Casimir bounds for a Heisenberg magnet in a field on the complete bipartite graph of 3 + 3 sites

Site i has spin sᵢ and spin vector Sᵢ (ħ = 1). Enclose the lowest eigenvalue E₀ of
  (a) H = S₁·S₄ + S₁·S₅ + S₁·S₆ + S₂·S₄ + S₂·S₅ + S₂·S₆ + S₃·S₄ + S₃·S₅ + S₃·S₆ − (3/2)Σᵢ Sᵢᶻ, with all spins 1/2
  (b) H = S₁·S₄ + S₁·S₅ + S₁·S₆ + S₂·S₄ + S₂·S₅ + S₂·S₆ + S₃·S₄ + S₃·S₅ + S₃·S₆ − (1/2)Σᵢ Sᵢᶻ, with all spins 1/2

(a) Giving each term its own lowest eigenvalue, E₀ ≥ −45/4. Larger blocks can do better, and the addition of angular momenta solves some of them.

If the spins of two groups of sites add up to p ≥ q, the scalar product of their spin vectors is at least −q(p + 1). Two groups of sites whose spins add up to p and q have, at total spin S, a scalar product of at least [S(S+1) − p(p+1) − q(q+1)]/2. When a block's field μ equals one of its allowed values of S, S(S+1)/2 − μS is least there. Allowing single bonds to take shares of the field, write H as the sum of the left sides in
  (1/2)S₁·S₄ ≥ −(1/2)·(1/2)·(3/2) = −3/8
  (1/2)[S₁·S₄ − (S₁ + S₄)ᶻ] ≥ (1/2)[(2 − 2·(3/4))/2 − 1] = −3/8
  S₁·S₅ − (S₁ + S₅)ᶻ ≥ (2 − 2·(3/4))/2 − 1 = −3/4
  S₁·S₆ ≥ −(1/2)·(3/2) = −3/4
  S₂·S₄ ≥ −3/4
  (1/2)S₂·S₅ ≥ −3/8
  (1/2)[S₂·S₅ − (S₂ + S₅)ᶻ] ≥ −3/8
  S₂·S₆ − (S₂ + S₆)ᶻ ≥ −3/4
  S₃·S₄ − (S₃ + S₄)ᶻ ≥ −3/4
  S₃·S₅ ≥ −3/4
  (1/2)S₃·S₆ ≥ −3/8
  (1/2)[S₃·S₆ − (S₃ + S₆)ᶻ] ≥ −3/8
The shared terms add up: 1/2 + 1/2 = 1 for S₁·S₄, S₂·S₅, S₃·S₆; −1/2 − 1 = −3/2 for S₁ᶻ, S₄ᶻ, S₂ᶻ; −1 − 1/2 = −3/2 for S₅ᶻ, S₆ᶻ, S₃ᶻ. So E₀ ≥ −27/4 = −6.75.

Allowing stars (a site with some of its neighbours), write H as the sum of the left sides in
  (1/2)[S₁·S₄ − (S₁ + S₄)ᶻ] ≥ −3/8
  (1/2)[S₁·S₅ − (S₁ + S₅)ᶻ] ≥ −3/8
  (1/2)[S₁·S₆ − (S₁ + S₆)ᶻ] ≥ −3/8
  (1/2)[S₂·S₄ − (S₂ + S₄)ᶻ] ≥ −3/8
  (1/2)[S₂·S₅ − (S₂ + S₅)ᶻ] ≥ −3/8
  (1/2)[S₂·S₆ − (S₂ + S₆)ᶻ] ≥ −3/8
  (1/2)[S₃·S₄ − (S₃ + S₄)ᶻ] ≥ −3/8
  (1/2)[S₃·S₅ − (S₃ + S₅)ᶻ] ≥ −3/8
  (1/2)[S₃·S₆ − (S₃ + S₆)ᶻ] ≥ −3/8
  (1/2)S₄·(S₁ + S₂ + S₃) ≥ −(1/2)·(1/2)·(5/2) = −5/8
  (1/2)S₅·(S₁ + S₂ + S₃) ≥ −5/8
  (1/2)S₆·(S₁ + S₂ + S₃) ≥ −5/8
Here 1/2 + 1/2 = 1 for S₁·S₄, S₁·S₅, S₁·S₆, S₂·S₄, S₂·S₅, S₂·S₆, S₃·S₄, S₃·S₅, S₃·S₆; −1/2 − 1/2 − 1/2 = −3/2 for S₁ᶻ, S₄ᶻ, S₅ᶻ, S₆ᶻ, S₂ᶻ, S₃ᶻ. So E₀ ≥ −21/4 = −5.25.

Allowing bipartite blocks (two groups with every bond between them), write H as the sum of the left sides in
  (1/2)[(S₁ + S₂ + S₃)·(S₄ + S₅ + S₆) − (S₁ + S₂ + S₃ + S₄ + S₅ + S₆)ᶻ] ≥ (1/2)[(2 − 2·(15/4))/2 − 1] = −15/8
  (1/2)[(S₁ + S₂ + S₃)·(S₄ + S₅ + S₆) − 2(S₁ + S₂ + S₃ + S₄ + S₅ + S₆)ᶻ] ≥ (1/2)[(6 − 2·(15/4))/2 − 4] = −19/8
Here 1/2 + 1/2 = 1 for S₁·S₄, S₁·S₅, S₁·S₆, S₂·S₄, S₂·S₅, S₂·S₆, S₃·S₄, S₃·S₅, S₃·S₆; −1/2 − (1/2)·2 = −3/2 for S₁ᶻ, S₂ᶻ, S₃ᶻ, S₄ᶻ, S₅ᶻ, S₆ᶻ. So E₀ ≥ −17/4 = −4.25.

For an upper bound, take the state with
  S₄ + S₅ + S₆ (spin 3/2) and S₁ + S₂ + S₃ (spin 3/2) coupled to spin 1 up, with scalar product −11/4 and ⟨S₁ᶻ⟩ = ⟨S₂ᶻ⟩ = ⟨S₃ᶻ⟩ = ⟨S₄ᶻ⟩ = ⟨S₅ᶻ⟩ = ⟨S₆ᶻ⟩ = 1/6
In a group of sites at its largest spin p, Sᵢ acts as sᵢ/p times the group's spin, and an inner bond gives sᵢsⱼ. The moments follow from a rule: if spins p and q are coupled to total spin S with Sᶻ = S, the first has the mean z component [S(S+1) + p(p+1) − q(q+1)]/(2S + 2). This gives ⟨H⟩ = −11/36 − 11/36 − 11/36 − 11/36 − 11/36 − 11/36 − 11/36 − 11/36 − 11/36 − 3/2 = −17/4 = −4.25. The bounds meet, so E₀ = −17/4 = −4.25.

(b) Term by term, E₀ ≥ −33/4.

Allowing single bonds to take shares of the field, write H as the sum of the left sides in
  S₁·S₄ ≥ −3/4
  (1/2)S₁·S₅ ≥ −3/8
  (1/2)[S₁·S₅ − (S₁ + S₅)ᶻ] ≥ −3/8
  S₁·S₆ ≥ −3/4
  S₂·S₄ ≥ −3/4
  S₂·S₅ ≥ −3/4
  (1/2)S₂·S₆ ≥ −3/8
  (1/2)[S₂·S₆ − (S₂ + S₆)ᶻ] ≥ −3/8
  (1/2)S₃·S₄ ≥ −3/8
  (1/2)[S₃·S₄ − (S₃ + S₄)ᶻ] ≥ −3/8
  S₃·S₅ ≥ −3/4
  S₃·S₆ ≥ −3/4
Here 1/2 + 1/2 = 1 for S₁·S₅, S₂·S₆, S₃·S₄. So E₀ ≥ −27/4 = −6.75.

Allowing stars, write H as the sum of the left sides in
  (1/6)[S₁·S₄ − (S₁ + S₄)ᶻ] ≥ (1/6)[(2 − 2·(3/4))/2 − 1] = −1/8
  (1/6)[S₁·S₅ − (S₁ + S₅)ᶻ] ≥ −1/8
  (1/6)[S₁·S₆ − (S₁ + S₆)ᶻ] ≥ −1/8
  (1/6)[S₂·S₄ − (S₂ + S₄)ᶻ] ≥ −1/8
  (1/6)[S₂·S₅ − (S₂ + S₅)ᶻ] ≥ −1/8
  (1/6)[S₂·S₆ − (S₂ + S₆)ᶻ] ≥ −1/8
  (1/6)[S₃·S₄ − (S₃ + S₄)ᶻ] ≥ −1/8
  (1/6)[S₃·S₅ − (S₃ + S₅)ᶻ] ≥ −1/8
  (1/6)[S₃·S₆ − (S₃ + S₆)ᶻ] ≥ −1/8
  (5/6)S₄·(S₁ + S₂ + S₃) ≥ −(5/6)·(1/2)·(5/2) = −25/24
  (5/6)S₅·(S₁ + S₂ + S₃) ≥ −25/24
  (5/6)S₆·(S₁ + S₂ + S₃) ≥ −25/24
Here 1/6 + 5/6 = 1 for S₁·S₄, S₁·S₅, S₁·S₆, S₂·S₄, S₂·S₅, S₂·S₆, S₃·S₄, S₃·S₅, S₃·S₆; −1/6 − 1/6 − 1/6 = −1/2 for S₁ᶻ, S₄ᶻ, S₅ᶻ, S₆ᶻ, S₂ᶻ, S₃ᶻ. So E₀ ≥ −17/4 = −4.25.

Allowing bipartite blocks, write H as the sum of the left sides in
  (1/2)(S₁ + S₂ + S₃)·(S₄ + S₅ + S₆) ≥ −(1/2)·(3/2)·(5/2) = −15/8
  (1/2)[(S₁ + S₂ + S₃)·(S₄ + S₅ + S₆) − (S₁ + S₂ + S₃ + S₄ + S₅ + S₆)ᶻ] ≥ −15/8
Here 1/2 + 1/2 = 1 for S₁·S₄, S₁·S₅, S₁·S₆, S₂·S₄, S₂·S₅, S₂·S₆, S₃·S₄, S₃·S₅, S₃·S₆. So E₀ ≥ −15/4 = −3.75.

For an upper bound, take the state with
  S₄ + S₅ + S₆ (spin 3/2) and S₁ + S₂ + S₃ (spin 3/2) coupled to spin 0, with scalar product −15/4
This gives ⟨H⟩ = −5/12 − 5/12 − 5/12 − 5/12 − 5/12 − 5/12 − 5/12 − 5/12 − 5/12 = −15/4 = −3.75. The bounds meet, so E₀ = −15/4 = −3.75.